A Delsarte–Yudin test of the axes through an eigenspace embedding of the block graph of a Steiner system S(2, 4, 25) as a ground state of 1/r⁶ on ℝP²⁴

N = 50 undirected axes in ℝ²⁵ act as classical particles. Two at an angle θ have the distance r = sin θ. The energy E sums 1/r⁶ over all 1225 pairs, and E₀ is its minimum. The candidate is the axes through the vertices of the block graph of a Steiner system S(2, 4, 25), which is distance-regular with intersection array {28, 12; 1, 16}, projected on the eigenspace −4 of its adjacency matrix and normalized.

Bounds are rounded outwards (lower ones down, upper ones up).

A vertex has 28, 21 others at graph distances 1, 2. The eigenvalue equation for the inner products t_i at distance i reads 28t₁ = −4, 1 + 15t₁ + 12t₂ = −4t₁, so they are −1/7, 1/7. Their squares sum to 2 over all vertices, which confirms the dimension 50/2 = 25. For axes these inner products are squared.

With t = cos²θ, a pair has f(t) = 1/(1 − t)³. The zonal polynomials of ℝP²⁴ are P₁ = (25t − 1)/24, P₂ = (261t² − 54t + 1)/208, P₃ = (9889t³ − 4495t² + 435t − 5)/5824, … Decimals are calculated from unrounded values, and then rounded.
t | partners n | f | P₁ | P₂ | P₃
1/49 | 49 | 117649/110592 | −1/49 | 1/31213 | 3841/10706059
So E/N = ½ Σ n f = 5764801/221184. The candidate's structure factors S_k = 1 + Σ n P_k are S₁ = 0, S₂ = 638/637, S₃ = 222332/218491, so it's a 1-design. Any configuration's S_k are sums of squares, and for h = Σ c_k P_k,
2E/N = 50c₀ − h(1) + Σ n (f − h) + Σ_(k≥1) c_k S_k.
A bound needs h ≤ f and c₁, c₂, … ≥ 0.

Equality needs h to touch f at the candidate's value of t, tangentially. That takes degree 1, which the design's strength covers. At t = 1/49, f = 117649/110592 and f′ = 3.2579216, so the tangent is h = 1.1276398 + 3.1276047 P₁. The slack f − h = (2401/1769472)(t − 1/49)²(4737 − 6370t + 2401t²)/(1 − t)³ is nonnegative on [0, 1).

Hence E₀/N ≥ (50c₀ − h(1))/2 ≈ (50 × 1.1276398 − 117649/27648)/2. Both slack sums vanish exactly on the candidate, so it is a ground state, and 26.06337 ≤ E₀/N ≤ 26.06338. Newton's products have no negative coefficient on P₁, P₂, …, so the proof works for every f with nonnegative derivatives: the candidate is universally optimal in Cohn and Kumar's sense.